Counting the bound states of a Hulthén potential with exponential terms

(a) A particle in three dimensions has H = −∇² + V with V = −2/(e^r − 1) + e^(−2r) (ħ²/2m = 1). How many levels E₀ < E₁ < … lie below the continuum among s states? Also enclose the highest of them.
(b) As in (a), with V = −2/(e^r − 1) + 2e^(−2r).

Bounds are rounded outwards (lower ones down, upper ones up). Gaps and percentages come from the rounded numbers as printed.

(a) All levels below are those among s states. On u = rψ, with u(0) = 0, H acts as −u″ + Vu. Put z = 1 − e^(−r) ∈ (0, 1), so that z′ = 1 − z and V = −2/z + 3 − 2z + z². The continuum starts at 0, which is also the min–max value of any level that doesn't exist.

The Hulthén potential V₀ = −3/z has levels eₙ = −(3 + (n + 1)²)²/(2n + 2)² while (n + 1)² < 3, and a continuum from −3. Since
  z(V − V₀ − 3) = 1 − 2z² + z³ = (1 − z)[z(1 − z) + 1] ≥ 0
min–max gives E₁ ≥ −3 + 3 = 0. So there is at most one level among s states.

The state u = z e^(−ar) has ⟨zⁿ⁺¹⟩/⟨zⁿ⟩ = (n + 3)/(2a + n + 3), and kinetic energy a(a + 1). So ⟨H⟩ = a(a + 1) − 2(a + 1) + 3 − 6/(2a + 3) + 6/((a + 2)(2a + 3)), which has a minimum near a = 0.395, and a = 2/5 gives E₀ ≤ 14/25 − 14/5 + 3 − 30/19 + 25/38 = −153/950 < −0.16105. That is below 0, so the count among s states is exactly one.

For real W(r), integrating ‖u′ + Wu‖² by parts gives H = A†A + U, with A = d/dr + W and U = V + W′ − W² (it is enough to treat u that vanish near r = 0). As A†A ≥ 0, E₀ ≥ inf U, and a number lies under U if the difference can be written with no negative term. With W = a/z + b, U = −(a² + a)/z² + (−2ab + a − 2)/z + 3 − b² − 2z + z², and inf U is largest near a = −0.975 and b = 1.36. For W = 34/25 − 97/(100z),
  W′ = 97/(100z²) − 97/(100z) and W² = 9409/(10000z²) − 1649/(625z) + 1156/625
  U = 291/(10000z²) − 829/(2500z) + 719/625 − 2z + z²
  z²(U + 9/50) = 291/10000 − 829z/2500 + 1663z²/1250 − 2z³ + z⁴ = (z² − z + 1/6)² + (1 − z)(3/2500 + 11z/3750) + 11/90000 ≥ 0
so E₀ ≥ −9/50 = −0.18.

So −0.18000 ≤ E₀ ≤ −0.16105, a gap of 12% of its binding energy. Numerically (uncertified) E₀ ≈ −0.161168. On the same scale the lower bound misses it by 12%, and the upper by 0.073%.

(b) Put z = 1 − e^(−r) ∈ (0, 1), so that z′ = 1 − z and V = −2/z + 4 − 4z + 2z².

The Hulthén potential V₀ = −3/z has levels eₙ = −(3 + (n + 1)²)²/(2n + 2)² while (n + 1)² < 3, and a continuum from −3. Since
  z(V − V₀ − 3) = 1 + z − 4z² + 2z³ = (1 − z)[2z(1 − z) + 1] ≥ 0
min–max gives E₁ ≥ −3 + 3 = 0. So there is at most one level among s states.

The state u = z e^(−ar) has ⟨zⁿ⁺¹⟩/⟨zⁿ⟩ = (n + 3)/(2a + n + 3), and kinetic energy a(a + 1). So ⟨H⟩ = a(a + 1) − 2(a + 1) + 4 − 12/(2a + 3) + 12/((a + 2)(2a + 3)), which has a minimum near a = 0.292, and a = 3/10 gives E₀ ≤ 39/100 − 13/5 + 4 − 10/3 + 100/69 = −649/6900 < −0.09405. That is below 0, so the count among s states is exactly one.

With W = a/z + b, U = −(a² + a)/z² + (−2ab + a − 2)/z + 4 − b² − 4z + 2z², and inf U is largest near a = −0.958 and b = 1.25. For W = 5/4 − 19/(20z),
  W′ = 19/(20z²) − 19/(20z) and W² = 361/(400z²) − 19/(8z) + 25/16
  U = 19/(400z²) − 23/(40z) + 39/16 − 4z + 2z²
  z²(U + 13/100) = 19/400 − 23z/40 + 1027z²/400 − 4z³ + 2z⁴ = (z − 5/6)²[2(z − 1/6)² + 43/3600] + 1/1600 + z/2160 ≥ 0
so E₀ ≥ −13/100 = −0.13.

So −0.13000 ≤ E₀ ≤ −0.09405, a gap of 38% of its binding energy. Numerically (uncertified) E₀ ≈ −0.094399. On the same scale the lower bound misses it by 38%, and the upper by 0.37%.